Lower bounds from spin-reflection positivity for an 11-site piece of the triangular lattice in the attractive Hubbard model

The sites, with one orbital each, lie on a triangular grid:

     1
   2   3   4       5
 6   7   8   9  10
          11

The 17 nearest-neighbour bonds are 1–2–3–4, 6–7–8–9–10, 1–3, 2–6, 2–7, 3–7, 3–8, 4–8, 4–9, 5–10, 8–11 and 9–11. The Hamiltonian is H = −t Σ hᵢⱼ + U Σ nᵢ↑nᵢ↓, where hᵢⱼ = Σσ (c†ᵢσ cⱼσ + h.c.) hops along a bond. Here t = −1 and U = −2, so energies are in units of |t|.

E(N) is the lowest energy of this finite lattice model with N electrons. We certify E(6) and its even neighbours.

Bounds are rounded outwards (lower ones down, upper ones up), unless marked ≈. Differences and percentages come from the printed numbers, and errors marked < are rounded up.

Every multiplet of 6 electrons has a state with three of each spin. Its amplitudes form a 165×165 matrix W, indexed by the up and down occupations a and b. H acts as L(W) = TW + WT + D∘W, where T is the one-body operator for three spinless fermions, ∘ multiplies entries and D(a, b) = −2a·b. So D is minus a Gram matrix.

Replacing a Hermitian W by |W| can't raise that term and changes no other, so some lowest state has W₀ ⪰ 0 (Lieb). If W ≻ 0 and L(W) ⪰ eW, then E(6) tr(W₀W) = tr(W₀L(W)) ≥ e tr(W₀W). This matrix form of Barta's bound needs only 165×165 factorizations for 27,225 amplitudes. The one-electron levels are −2.084, −1.899, −1.588, −1.387, −0.821, −0.238, 0.173, 0.720, 1.097, 2.318 and 3.708. W = 1 has L(W) = 2T − 6, so the lowest three give e ≈ 2×(−5.571) − 6 = −17.142. The best determinant found gives −13.54204 and a converged Lanczos vector −13.88579. Errors below are measured from the latter, as shares of the correlation energy between the two, 0.34375.

The matrix exp(−βT) is a number-projected BCS state, and multiplying its entries by exp(−gD), a Gutzwiller factor, keeps it positive. With tr W² = 1 and δ = 10⁻⁷ added to the diagonal, the largest e and the Rayleigh quotient bracket E(6) (a dash is below −100):

β | g = 0 | g = 0.05 | g = 0.1 | g = 0.2 | g = 0.3
0.3 | [−15.2, −11.4] | [−15.3, −11.1] | [−15.4, −10.8] | [−15.6, −10.2] | [−15.8, −9.6]
0.5 | [−18.6, −12.5] | [−14.67, −12.4] | [−14.78, −12.2] | [−15.1, −11.7] | [−15.3, −11.0]
0.7 | [−62, −13.05] | [−16.8, −13.02] | [−14.47, −12.92] | [−14.70, −12.5] | [−15.0, −11.9]
1.5 | [–, −13.38] | [−41, −13.54] | [−19.9, −13.62] | [−14.38, −13.54] | [−14.50, −13.19]
3 | [–, −13.34] | [−55, −13.54] | [−30, −13.67] | [−23.4, −13.72] | [−21.5, −13.49]
10 | [–, −13.24] | [–, −13.44] | [–, −13.59] | [–, −13.68] | [–, −13.52]

The best lower bound here, at β = 1.5 and g = 0.2, errs by 144%, and the best upper bound, at β = 3 and g = 0.2, by 48%. The latter state's own lower bound is worse than that of W = 1. Lanczos vectors grown from W = 1 needn't be positive, so δ is tuned for their lower bounds.

steps | least eigenvalue of W | δ | E(6) ≥ | error | E(6) ≤ | error
4 | −0.03 | 0.1 | −15.11 | 356% | −12.579 | 380%
8 | −0.01 | 0.1 | −14.43 | 158% | −13.700 | 54%
12 | −0.008 | 0.1 | −15.27 | 403% | −13.838 | 14%
16 | −0.002 | 0.03 | −15.14 | 365% | −13.871 | 4.3%
24 | −2×10⁻⁴ | 0.003 | −14.29 | 118% | −13.88557 | 0.064%
32 | −2×10⁻⁶ | 10⁻⁴ | −13.909 | 6.8% | −13.88579 | <0.003%

After 94 Lanczos steps, W's eigenvalues begin 0.918, 0.231, 0.159, 0.150 and 0.115. With δ = 10⁻⁷ it proves −13.88581 ≤ E(6) ≤ −13.88579, in 0.08 s. Other sectors go the same way.

N | size of W | free electrons | E(N) ≥ | E(N) ≤ | E(N) − E(N − 2)
2 | 11 | −4.168 | −4.8371 | −4.8370 | –
4 | 55 | −7.966 | −9.5636 | −9.5635 | [−4.7266, −4.7264]
6 | 165 | −11.142 | −13.8859 | −13.8857 | [−4.3224, −4.3221]
8 | 330 | −13.916 | −17.9364 | −17.9363 | [−4.0507, −4.0504]
10 | 462 | −15.558 | −20.9988 | −20.9986 | [−3.0625, −3.0622]

So at N = 6 the next pair costs 0.2714 to 0.2720 more than the last, against 0.402 for free electrons.